Masses 1, 4 and 5 with charges 3, 1 and 3 in a 3D trap, at coupling 0.2

In the 3D continuum (ħ = 1), with no exchange symmetry imposed,
H = p₁²/2 + p₂²/8 + p₃²/10 + 3r₁²/2 + r₂²/2 + 3r₃²/2 + 0.6/r₁₂ + 1.8/r₁₃ + 0.6/r₂₃.
Bound the lowest energy E.

Final and intermediate bounds are rounded outwards (lower ones down, upper ones up), with their coefficients rounded in the safe direction. Gaps come from the printed bounds.

1. No repulsion. Dropping the positive repulsion leaves independent oscillators, so E ≥ (3/2)(√3 + 1/2 + √15/5) ≥ 4.509.

2. Tangents. By convexity in r², g/r ≥ 3g/(2d) − gr²/(2d³):
d = 1.5: 0.6/r₁₂ ≥ 0.6 − 0.178r₁₂²/2
d = 1.4: 1.8/r₁₃ ≥ 1.9285 − 0.656r₁₃²/2
d = 1.3: 0.6/r₂₃ ≥ 0.6923 − 0.274r₂₃²/2
The potential is then at least 3.2208 + Σ Kᵢⱼrᵢ·rⱼ/2, with K = [2.166, 0.178, 0.656; 0.178, 0.548, 0.274; 0.656, 0.274, 2.07].

3. A sum of squares. For symmetric B and the mass matrix M, Σ ‖(∇ⱼ + (Br)ⱼ)ψ‖²/(2mⱼ) ≥ 0 says that the kinetic energy plus r·BM⁻¹Br/2 is at least (3/2)Σ Bᵢᵢ/mᵢ. B = [1.46, 0.09, 0.31; 0.09, 1.44, 0.25; 0.31, 0.25, 3.12] leaves
K − BM⁻¹B = [0.013155, −0.0013, 0.004335; −0.0013, 0.009, 0.0001; 0.004335, 0.0001, 0.011395],
which is diagonally dominant, hence nonnegative. Dropping it, E ≥ 3.2208 + (3/2)(1.46 + 1.44/4 + 3.12/5) ≥ 6.886.

4. A Gaussian trial state. In exp(−r·Cr/20), ⟨pᵢ²⟩ = 0.15Cᵢᵢ, and each Cartesian component has the covariance 5C⁻¹. A component of rᵢⱼ has the variance σ² = 5(C⁻¹ᵢᵢ + C⁻¹ⱼⱼ − 2C⁻¹ᵢⱼ), and ⟨1/rᵢⱼ⟩ = √(2/π)/σ. Take C = [14, 1, 4; 1, 13, 3; 4, 3, 29], whose leading minors are 14, 181, 4939, with C⁻¹ = [368, −17, −49; −17, 390, −38; −49, −38, 181]/4939.
Kinetic energy: 0.075(14 + 13/4 + 29/5) ≤ 1.7288
Trap: (15/2)(3·368 + 390 + 3·181)/4939 ≤ 3.0933
Repulsion: √(1975.6/π)·(0.6/√792 + 1.8/√647 + 0.6/√647) ≤ 2.9008
So E ≤ 1.7288 + 3.0933 + 2.9008 ≤ 7.723.

Result: 6.886 ≤ E ≤ 7.723. The gap is 26.0% of the trial energy's rise above step 1, 3.214.

Second case. With no exchange symmetry imposed,
H = p₁²/2 + p₂²/8 + p₃²/10 + 3r₁²/2 + r₂²/2 + 3r₃²/2 + 1.5/r₁₂ + 4.5/r₁₃ + 1.5/r₂₃.

1. No repulsion. As in the last case.

2. Tangents. By convexity in r², g/r ≥ 3g/(2d) − gr²/(2d³):
d = 1.7: 1.5/r₁₂ ≥ 1.3235 − 0.306r₁₂²/2
d = 1.6: 4.5/r₁₃ ≥ 4.2187 − 1.099r₁₃²/2
d = 1.6: 1.5/r₂₃ ≥ 1.4062 − 0.367r₂₃²/2
The potential is then at least 6.9484 + Σ Kᵢⱼrᵢ·rⱼ/2, with K = [1.595, 0.306, 1.099; 0.306, 0.327, 0.367; 1.099, 0.367, 1.534].

3. A sum of squares. B = [1.22, 0.18, 0.64; 0.18, 1.02, 0.35; 0.64, 0.35, 2.33] leaves
K − BM⁻¹B = [0.01658, −0.0043, 0.00421; −0.0043, 0.01, −0.00055; 0.00421, −0.00055, 0.007995],
which is diagonally dominant, hence nonnegative. Dropping it, E ≥ 6.9484 + (3/2)(1.22 + 1.02/4 + 2.33/5) ≥ 9.859.

4. A Gaussian trial state. Take C = [12, 2, 7; 2, 9, 4; 7, 4, 23], whose leading minors are 12, 104, 1871, with C⁻¹ = [191, −18, −55; −18, 227, −34; −55, −34, 104]/1871.
Kinetic energy: 0.075(12 + 9/4 + 23/5) ≤ 1.4138
Trap: (15/2)(3·191 + 227 + 3·104)/1871 ≤ 4.4576
Repulsion: √(748.4/π)·(1.5/√454 + 4.5/√405 + 1.5/√399) ≤ 5.6969
So E ≤ 1.4138 + 4.4576 + 5.6969 ≤ 11.569.

Result: 9.859 ≤ E ≤ 11.569. The gap is 24.2% of the trial energy's rise above step 1, 7.06.

Third case. With no exchange symmetry imposed,
H = p₁²/2 + p₂²/8 + p₃²/10 + 3r₁²/2 + r₂²/2 + 3r₃²/2 + 3/r₁₂ + 9/r₁₃ + 3/r₂₃.

1. No repulsion. Dropping the positive repulsion leaves independent oscillators, so E ≥ (3/2)(√3 + 1/2 + √15/5) ≥ 4.50.

2. Tangents. By convexity in r², g/r ≥ 3g/(2d) − gr²/(2d³):
d = 2: 3/r₁₂ ≥ 2.25 − 0.375r₁₂²/2
d = 2: 9/r₁₃ ≥ 6.75 − 1.125r₁₃²/2
d = 2: 3/r₂₃ ≥ 2.25 − 0.375r₂₃²/2
The potential is then at least 11.25 + Σ Kᵢⱼrᵢ·rⱼ/2, with K = [1.5, 0.375, 1.125; 0.375, 0.25, 0.375; 1.125, 0.375, 1.5].

3. A sum of squares. B = [1.17, 0.24, 0.68; 0.24, 0.8, 0.33; 0.68, 0.33, 2.23] leaves
K − BM⁻¹B = [0.02422, 0.00132, 0.00632; 0.00132, 0.01062, −0.00138; 0.00632, −0.00138, 0.015795],
which is diagonally dominant, hence nonnegative. Dropping it, E ≥ 11.25 + (3/2)(1.17 + 0.8/4 + 2.23/5) ≥ 13.97.

4. A Gaussian trial state. Take C = [11, 2, 8; 2, 7, 4; 8, 4, 19], whose leading minors are 11, 73, 891, with C⁻¹ = [117, −6, −48; −6, 145, −28; −48, −28, 73]/891.
Kinetic energy: 0.075(11 + 7/4 + 19/5) ≤ 1.242
Trap: (15/2)(3·117 + 145 + 3·73)/891 ≤ 6.019
Repulsion: √(356.4/π)·(3/√274 + 9/√286 + 3/√274) ≤ 9.530
So E ≤ 1.242 + 6.019 + 9.530 ≤ 16.80.

Result: 13.97 ≤ E ≤ 16.80. The gap is 23.0% of the trial energy's rise above step 1, 12.3.